Is there a complete gap above band 4 of a hexagonal lattice with plane group p3?

An atom in the infinite continuum has H = −∇² + V with

V = −0.8 [sin(2x − y) − sin(x − 2y) − sin(x + y)] − 0.6 [sin 2x − sin 2y − sin(2x − 2y)].

The coordinates are the phases bᵢ·r of the cell's reciprocal basis, so ∇² = ∂x² + ∂x∂y + ∂y², with energies in units of ħ²b₁²/2m. Reciprocal vectors G = (h, j) have integer entries, and |G|² = h² + hj + j². Bound Δ = min E₅(k) − max E₄(k), over the whole Brillouin zone of the primitive cell.

Bounds are rounded outwards (lower ones down, upper ones up), and squared distances are rounded up. Percentages and bounds on Δ come from the printed numbers, unless marked “before rounding” or “by slope”.

Term by term V ≥ −(0.8×3 + 0.6×3) = −4.2, and subdividing the cell proves V ≥ v = −2.57. Treated as separate oscillators (uncertified), the wells give Δ ≈ 2.0.

well at (in units of π) | per primitive cell | V | curvatures κ | quanta √(2κ) | lowest level
(0.54, 0.69) | 3 | −2.56 | 3.33, 5.26 | 2.58, 3.24 | 0.35
(4/3, 2/3) | 1 | −1.56 | 3.12, 3.12 | 2.50, 2.50 | 0.94

Symmetry and time reversal leave 1/6 of the zone, a triangle with corners Γ = (0, 0), K′ = (2/3, −1/3) and K = (1/3, 1/3), where |k|² ≤ 1/3. Plane waves up to a cutoff give upper bounds. On the rest H(k) ≥ d(G) = (|G| − |k|max)² − 2.57. If every d exceeds 1.3, subtracting Σ V|G⟩⟨G|V/(d − 1.3) over them (Schur) gives a lower matrix, whose levels below 1.3 are lower bounds at every k. Where a coarse search puts the edges, the two matrices give:

G² up to | waves | least d | E₄ at K′ | E₅ at (1/15, 1/15)
3 | 13 | (√4 − 0.577)² − 2.57 ≈ −0.5 | ≤ 0.784, no lower bound | ≤ 1.214, no lower bound
4 | 19 | (√7 − 0.577)² − 2.57 ≈ 1.7 | [−0.215, 0.693] | [−0.051, 1.203]
13 | 55 | (√16 − 0.577)² − 2.57 ≈ 9.1 | [0.5893, 0.5918] | [1.1107, 1.1119]
27 | 97 | (√28 − 0.577)² − 2.57 ≈ 19.7 | [0.590202, 0.590247] | [1.111205, 1.111212]

With 97 waves, the symmetry points and corners show that Δ ≤ 1.113 − 0.59 = 0.523:

k | levels for V = 0 | lower bands, roughly | E₄ | E₅
Γ | 0, 1 (×6) | −0.44, −0.04, −0.04 | [0.518, 0.519] | [1.112, 1.113]
M = (1/2, 0) | 1/4 (×2), 3/4 (×2), 7/4 (×4) | −0.28, −0.26, −0.10 | [0.546, 0.547] | [1.187, 1.188]
K′ | 1/3 (×3), 4/3 (×3) | −0.23, −0.22, −0.20 | [0.590, 0.591] | [1.144, 1.145]

In between, use that H(k) − |k|² is affine in k. Cut the domain into six cells and freeze the four lowest states of each centre. Their top Ritz value is at least E₄ and convex in k, so the corners prove E₄ ≤ 0.662:

corners | top Ritz value there
Γ, (1/3, −1/6), (1/6, 1/6) | 0.563, 0.583, 0.583
(1/6, 1/6), (1/3, −1/6), (1/3, 1/12) | 0.572, 0.595, 0.561
(1/6, 1/6), (1/3, 1/12), K | 0.564, 0.566, 0.649
(1/3, −1/6), (1/2, 0), (1/3, 1/12) | 0.597, 0.572, 0.562
(1/3, −1/6), K′, (1/2, 0) | 0.585, 0.652, 0.596
(1/3, 1/12), (1/2, 0), K | 0.562, 0.574, 0.662

For E₅, cut the domain afresh, and in each cell add to the lower matrix a large multiple of the projector on the centre's four lowest states. That has rank four, so the least eigenvalue μ is still at most E₅. For any point c, μ − |k − c|² is concave in k, so its least value at the corners bounds the whole cell. With rounded entries this gives E₅ ≥ 1.061:

corners | μ there | c | squared distance to c | least difference
Γ, (1/3, −1/6), (1/6, 1/6) | 1.081, 1.095, 1.097 | (0.14, 0) | 0.020, 0.033, 0.033 | 1.061
(1/6, 1/6), (1/3, −1/6), (1/3, 1/12) | 1.096, 1.079, 1.148 | (0.27, −0.03) | 0.030, 0.015, 0.025 | 1.064
(1/6, 1/6), (1/3, 1/12), K | 1.109, 1.141, 1.105 | (0.25, 0.25) | 0.021, 0.021, 0.021 | 1.084
(1/3, −1/6), (1/2, 0), (1/3, 1/12) | 1.073, 1.173, 1.146 | (1/3, −1/6) | 0, 0.084, 0.063 | 1.073
(1/3, −1/6), K′, (1/2, 0) | 1.093, 1.104, 1.160 | (0.48, −0.24) | 0.017, 0.027, 0.063 | 1.076
(1/3, 1/12), (1/2, 0), K | 1.148, 1.171, 1.101 | (0.33, 0.3) | 0.047, 0.068, 0.002 | 1.099

Conversely, E₄ ≥ 0.590202 at K and E₅ ≤ 1.111212 at (1/15, 1/15), so Δ ≤ 0.521010. The slack is the distance to that, as a share of its size. Now bisect the worst cell repeatedly, each half keeping its parent's bound if that is better. Here the corner values and distances aren't rounded. For comparison, the last column uses only that √(E + 2.57) has slope at most 1 in k, with at least as many cells.

cells | max E₄ ≤ | min E₅ ≥ | Δ ≥ | slack | time | Δ ≥, by slope
1 + 1 | 0.776 | 0.912 | 0.136 | 74% | 22 ms | −1.853
6 + 6 | 0.662 | 1.062 | 0.400 | 23% | 0.1 s | −0.713
24 + 24 | 0.595 | 1.102 | 0.507 | 2.7% | 0.5 s | −0.112
100 + 100 | 0.59025 | 1.11065 | 0.52040 | 0.12% | 2.4 s | 0.208
100 + 400 | 0.590247 | 1.111193 | 0.520946 | 0.012% | 8.2 s | 0.380

So 0.520946 ≤ Δ ≤ 0.521010, and the gap is complete. Before rounding, the cutoff's uncertainty in the two levels behind the upper bound makes up 81% of this interval. Discarding the cells whose bounds rule them out puts the maximum within 0.019 of K and the minimum within 0.15 of (0.07, 0.062), up to symmetry, so the gap is indirect. The oscillator estimate is about 3.8 times the gap.

The same proof at other depths gives:

V scaled by | max E₄ | min E₅ | Δ
0.25 | [1.183, 1.185] | [1.063, 1.064] | [−0.122, −0.119]
0.5 | [0.999, 1.001] | [1.103, 1.104] | [0.102, 0.105]
0.75 | [0.797, 0.798] | [1.119, 1.120] | [0.321, 0.323]
1 | [0.590202, 0.590247] | [1.111193, 1.111212] | [0.520946, 0.521010]

The gap opens between 0.25 and 0.5 times this depth.